Three proposed lower bounds for three attracting masses, 5, 7 and 9

In the 3D continuum (ħ = 1), three particles with masses 5, 7 and 9 have
H = p₁²/10 + p₂²/14 + p₃²/18 − 1/r₁₂ − 5/r₁₃ − 5/r₂₃.
E is the bottom of the spectrum at zero total momentum.
Test these claims.
(a) Give the pairs 4/7, 2/3 and 16/21 of their own relative kinetic energy, which divides their ground states by those numbers: E ≥ −(35/24)/(4/7) − (1125/28)/(2/3) − (1575/32)/(16/21).
(b) The local energy of exp(−35r₁₂/12 − 225r₁₃/14 − 315r₂₃/16) is −61055/672 − (75/8)·cos θ₁ − (525/64)·cos θ₂ − (1125/32)·cos θ₃, with θᵢ the angle at i. A triangle's cosines sum to at most 3/2, at 60°, so E ≥ −61055/672 − (75/8 + 525/64 + 1125/32)/2.
(c) Replace each −g/r by its tangent in r², −3g/(2d) + gr²/(2d³), with g/d³ = 40mᵢmⱼ. All six modes then have frequency √840, so E ≥ 3√840 − 1.5·(1400^(1/3) + 45000^(1/3) + 63000^(1/3)).

Final and intermediate bounds are rounded outwards (lower ones down, upper ones up) unless marked otherwise, with their coefficients rounded in the safe direction. Gaps come from the printed bounds.

1. A trial state. Any state's mean energy bounds E from above. Put r₁₂ = x + y, r₁₃ = x + z, r₂₃ = y + z, with volume r₁₂r₁₃r₂₃ dx dy dz. For the weight exp(−αx − βy − γz), let Π = αβγ. In units of 1/Π³, the overlap (the integral of 1) is 2(α + β + γ)(αβ + αγ + βγ) − 4Π, and the integral of 1/r₁₂ is 2α²β² + (α + β + γ)Π. By parts, ψ = e^(−F) has ⟨p²⟩ = ⟨∇²F⟩/2. Take ψ = exp(−r₁₂ − 5r₁₃/2 − 3r₂₃).
ψ² has (α, β, γ) = (7, 8, 11), Π = 616 and overlap 2·26·221 − 4·616 = 9028. 1/r₁₂ gives 2·56² + 16016 = 22288, 1/r₁₃ gives 2·77² + 16016 = 27874 and 1/r₂₃ gives 2·88² + 16016 = 31504.
Then p₁² gives 22288 + (5/2)·27874 = 91973, p₂² gives 22288 + 3·31504 = 116800 and p₃² gives (5/2)·27874 + 3·31504 = 164197. The kinetic energy is 0.1·91973 + (1/14)·116800 + (1/18)·164197 = 8398597/315 and the net attraction is 22288 + 5·27874 + 5·31504 = 319178.
Multiplying the exponents by λ gives ⟨H⟩ ≤ 2.9533λ² − 35.354λ. At λ ≈ 5.986, E ≤ −35.354²/(4·2.9533) ≤ −105.8.

2. A bound that holds. Each of these momenta is conjugate to its pair's separation, and is squared using p₁ + p₂ + p₃ = 0:
k₁₂ = 2p₁/3 − p₂/3, k₁₂² = 2p₁²/3 + p₂²/3 − 2p₃²/9
k₁₃ = 0.8p₁ − p₃/5, k₁₃² = 0.8p₁² − 0.16p₂² + p₃²/5
k₂₃ = 0.7p₂ − 0.3p₃, k₂₃² = −0.21p₁² + 0.7p₂² + 0.3p₃²
The kinetic energy is at least 0.0287k₁₂² + 0.132k₁₃² + 0.118k₂₃², term by term:
p₁²: (2/3)·0.0287 + 0.8·0.132 − 0.21·0.118 ≤ 0.1
p₂²: (1/3)·0.0287 − 0.16·0.132 + 0.7·0.118 ≤ 1/14
p₃²: −(2/9)·0.0287 + 0.2·0.132 + 0.3·0.118 ≤ 1/18
As ak² − g/r ≥ −g²/(4a), E ≥ −(1/0.0287 + 25/0.132 + 25/0.118)/4 ≥ −109.1.

3. The claims.
(a) comes to −127.5 (rounded down), and is sound. At zero total momentum the pairs' kinetic energies add up to the total with the weights (mᵢ + mⱼ)/21, which are 4/7, 2/3 and 16/21.
(b) comes to −117.2 (rounded up). That's true, as E ≥ −109.1, but the argument fails. With unequal weights the equilateral triangle isn't the worst: the cosine terms reach ((1125/32)·(75/8)/(525/64) + (1125/32)·(525/64)/(75/8) + (75/8)·(525/64)/(1125/32))/2 ≈ 36.56, not 26.37.
(c) comes to −42.9 (rounded down), and is false: the trial state lies at least 62.9 below it. −1/r is concave in r², so its tangents lie above it, and the number is an upper bound.

Result: −109.1 ≤ E ≤ −105.8. Relative to the trial state's total binding, 105.8, the gaps are 3.1% (shared kinetic energy) and 20.5% (claim (a)).